Lowest level of a nonomino with free, hard and attractive walls

· A · ·
B C D E
F G H I

In the union of these 9 unit squares, a particle has the energy ∫|∇ψ|² + ∮αψ², so that ∂ψ/∂n + αψ = 0 on the boundary. Here α = −1 along the bottom of FGHI; α = ∞ (hard, ψ = 0) along the right of A; and α = 0 (free, or Neumann) on every other wall. Bound the lowest eigenvalue λ, in the continuum, and decide its sign. Which shared edges matter most to the lower bound?

Bounds are rounded outwards (lower ones down, upper ones up). Gaps and losses come from the printed numbers.

Along a straight run of squares, the energy per unit probability is at least the lowest level of an interval with the same length and end coefficients.

direction | runs | length | α at the ends | level ≥
along x | A | 1 | 0, ∞ | 2.467
along x | BCDE, FGHI | 4 | 0, 0 | 0
along y | ACG | 3 | −1, 0 | −1.010
along y | BF, DH, EI | 2 | −1, 0 | −1.067

No square's two runs are cheaper than B's, so slicing gives λ ≥ −1.067.

From above, try a piecewise bilinear ψ with these corner values:

 ·  0  0  ·  ·
 3  2  0  3  3
 5  5  5  5  5
14 14 14 14 14

Summed over A to I, ∫|∇ψ|² = (16 + 40 + 106 + 96 + 24 + 486 + 486 + 486 + 486)/6 = 371 and ∫ψ² = (16 + 526 + 376 + 426 + 588 + 3492 + 3492 + 3492 + 3492)/36 = 1325/3. The integral of ψ² is 784 where α = −1. So λ ≤ −1239/1325 ≤ −0.9350.

Hersch's method gives each shared edge its own number p, and adds p∫ψ² over that edge to the energy on one side and −p∫ψ² on the other, which changes nothing in total. Each square then separates into intervals with these Robin coefficients at their ends (α at walls), and λ is at least the lowest square's level. The table gives each interval's two coefficients and its ground state, with rounded constants and coordinates measured within the square, and adds up the exact levels, each rounded down.

square | x ends: ground state | y ends: ground state | level ≥
A | (0, ∞): cos(πx/2) | (−1.78, 0): cosh(1.87(1−y)) | 2.467 − 3.487 = −1.020
B | (0, 0.22): cos(0.453x) | (−0.9, 0): cosh(1.12(1−y)) | 0.204 − 1.247 = −1.043
C | (−0.22, −0.24): cosh(0.692x − 0.33) | (−0.9, 1.78): sinh(0.750(1−y) + 0.45) | −0.479 − 0.563 = −1.042
D | (0.24, −0.05): cos(0.409x − 0.53) | (−0.88, 0): cosh(1.10(1−y)) | 0.167 − 1.209 = −1.042
E | (0.05, 0): cos(0.222(1−x)) | (−0.81, 0): cosh(1.04(1−y)) | 0.049 − 1.084 = −1.035
F | (0, −0.01): cosh(0.100x) | (−1, 0.9): cosh(1.02(1−y) + 1.4) | −0.011 − 1.033 = −1.044
G | (0.01, −0.02): cosh(0.101x + 0.099) | (−1, 0.9): cosh(1.02(1−y) + 1.4) | −0.011 − 1.033 = −1.044
H | (0.02, −0.02): exp(0.02x) | (−1, 0.88): cosh(1.02(1−y) + 1.3) | −0.001 − 1.039 = −1.040
I | (0.02, 0): cos(0.141(1−x)) | (−1, 0.81): cosh(1.03(1−y) + 1.1) | 0.019 − 1.063 = −1.044

Hence λ ≥ −1.044, set by F, G and I. Subdividing tightens this. Each row below uses the optimal p on its grid for the lower bound, and Rayleigh–Ritz with piecewise biquadratic functions for the upper one. The best trial state's kinetic energy is 0.935. Graded parts grow as 1:3:5:… from both ends.

parts per side | numbers p | functions | lower | upper | gap/kinetic energy | time
1 | 11 | 48 | −1.042 | −1.020 | 2.4% | 7 ms
2 equal | 58 | 168 | −1.038 | −1.024 | 1.5% | 20 ms
4 graded | 260 | 624 | −1.0337 | −1.0277 | 0.64% | 40 ms
8 graded | 1096 | 2400 | −1.0315 | −1.0288 | 0.29% | 0.1 s
16 graded | 4496 | 9408 | −1.0304 | −1.0292 | 0.13% | 0.7 s

The attraction pulls λ below zero, which the bilinear trial state is the first to prove.

The undivided squares give −1.042 with optimal p. Here one edge at a time is held at p = 0, a plain Neumann cut, and the others are re-optimized.

edge | size of its best p | λ ≥ | loss
B–F | 0.90 | −1.140 | 0.098
E–I | 0.81 | −1.134 | 0.092
D–H | 0.89 | −1.108 | 0.066
C–G | 0.90 | −1.108 | 0.066
A–C | 1.79 | −1.067 | 0.025
C–D | 0.25 | −1.045 | 0.003
B–C | 0.22 | −1.044 | 0.002
H–I | 0.02 | −1.043 | 0.001
G–H | 0.02 | −1.042 | <0.001
F–G | 0.01 | −1.042 | <0.001
D–E | 0.04 | −1.042 | <0.001

The largest p, 1.79 at A–C, isn't the most needed: its two squares hold 2.9% of the best trial state, and those of B–F hold 24%.